The saturation field of a Heisenberg magnet on an infinite stub chain

Site i has spin sᵢ and spin vector Sᵢ (ħ = 1). H is the sum of h over all shifts of the site numbers by multiples of 3. When −BΣᵢ Sᵢᶻ is added, the fully polarized state is a ground state exactly when B ≥ B*. Enclose B* for
  (a) h = 2S₁·S₂ + S₁·S₃ + 2S₃·S₄, with all spins 1
  (b) h = S₁·S₂ + S₁·S₃ + S₃·S₄, with spin 1/2 on sites 1 and 3; 1 on site 2
  (c) h = 2S₁·S₂ + S₁·S₃ + S₃·S₄, with all spins 1/2
  (d) h = 3S₁·S₂ + 3S₁·S₃ + S₃·S₄, with all spins 1/2

Bounds are rounded outwards (lower ones down, upper ones up). Percentages come from the rounded numbers as printed.

(a) Put nᵢ = sᵢ − Sᵢᶻ ≥ 0 and let J be the couplings. Counted from the polarized state, the energy is Σ Jnᵢnⱼ + Σ (B − Σⱼ Jsⱼ)nᵢ plus the transverse exchange. With |A|² = A†A, that exchange is the cross part of W/2, where
  W = (1/6)|S₁⁺ + 2S₂⁺|² + (5/9)|S₁⁺ + 3S₂⁺|² + (1/6)|S₁⁺ + 2S₃⁺|² + (1/9)|2S₁⁺ + 3S₃⁺|² + (1/3)|3S₃⁺ + 2S₄⁺|² + translates.
The rest of W is Σ κᵢSᵢ⁻Sᵢ⁺, and Sᵢ⁻Sᵢ⁺ = nᵢ(2sᵢ + 1 − nᵢ) ≤ 2sᵢnᵢ. Both W and Σ Jnᵢnⱼ are nonnegative and can be dropped. So no number of flips lowers the energy once B ≥ Σⱼ Jsⱼ + κᵢsᵢ at every site:
site | Σⱼ Jsⱼ | κᵢ | field
1 | 5 | 1/6 + 5/9 + 1/6 + 4/9 + 4/3 = 8/3 | 23/3
2 | 2 | 2/3 + 5 = 17/3 | 23/3
3 | 3 | 2/3 + 1 + 3 = 14/3 | 23/3
So B* ≤ 23/3.

One magnon, made by Σ uᵢSᵢ⁻, lowers the energy if B < Σ Jsᵢsⱼ(uᵢ − uⱼ)²/Σ sᵢuᵢ². With u = (3, −1, −2) in every cell,
  B* ≥ [2·4² + 3·5²]/[3² + 1² + 2²] = 107/14 ≥ 7.6428.

Hence 7.6428 ≤ B* ≤ 7.6667, a gap of 0.31% of the lower bound.

(b) Now
  W = (6/17)|S₁⁺ + 2S₂⁺|² + (5/51)|S₁⁺ + 3S₂⁺|² + (1/2)|S₁⁺ + 2S₃⁺|² + (3/34)|2S₃⁺ + S₄⁺|² + (7/51)|3S₃⁺ + 2S₄⁺|² + translates.
It is enough that B reach these fields:
site | Σⱼ Jsⱼ | κᵢ | field
1 | 2 | 6/17 + 5/51 + 1/2 + 3/34 + 28/51 = 27/17 | 95/34
2 | 1/2 | 24/17 + 15/17 = 39/17 | 95/34
3 | 1 | 2 + 6/17 + 21/17 = 61/17 | 95/34
So B* ≤ 95/34.

With u = (4, −1, −2) in every cell,
  B* ≥ [(1/2)·5² + (1/2)·6²]/[(1/2)·4² + 1² + (1/2)·2²] = 61/22 ≥ 2.7727.

Hence 2.7727 ≤ B* ≤ 2.7942, a gap of 0.78% of the lower bound.

(c) Now
  W = |S₁⁺ + 2S₂⁺|² + (1/2)|S₁⁺ + 2S₃⁺|² + (1/2)|2S₃⁺ + S₄⁺|² + translates.
It is enough that B reach these fields:
site | Σⱼ Jsⱼ | κᵢ | field
1 | 2 | 1 + 1/2 + 1/2 = 2 | 3
2 | 1 | 4 | 3
3 | 1 | 2 + 2 = 4 | 3
So B* ≤ 3.

With u = (2, −1, −1) in every cell,
  B* ≥ [3²]/[(1/2)·2² + 1²] = 3. The bounds meet, so B* = 3.

(d) Now
  W = (2/3)|S₁⁺ + 2S₂⁺|² + (5/9)|S₁⁺ + 3S₂⁺|² + (2/3)|S₁⁺ + 2S₃⁺|² + (5/18)|2S₁⁺ + 3S₃⁺|² + (1/6)|3S₃⁺ + 2S₄⁺|² + translates.
It is enough that B reach these fields:
site | Σⱼ Jsⱼ | κᵢ | field
1 | 7/2 | 2/3 + 5/9 + 2/3 + 10/9 + 2/3 = 11/3 | 16/3
2 | 3/2 | 8/3 + 5 = 23/3 | 16/3
3 | 2 | 8/3 + 5/2 + 3/2 = 20/3 | 16/3
So B* ≤ 16/3.

With u = (5, −2, −3) in every cell,
  B* ≥ [(3/4)·7² + 8²]/[(1/2)·5² + (1/2)·2² + (1/2)·3²] = 403/76 ≥ 5.3026.

Hence 5.3026 ≤ B* ≤ 5.3334, a gap of 0.58% of the lower bound.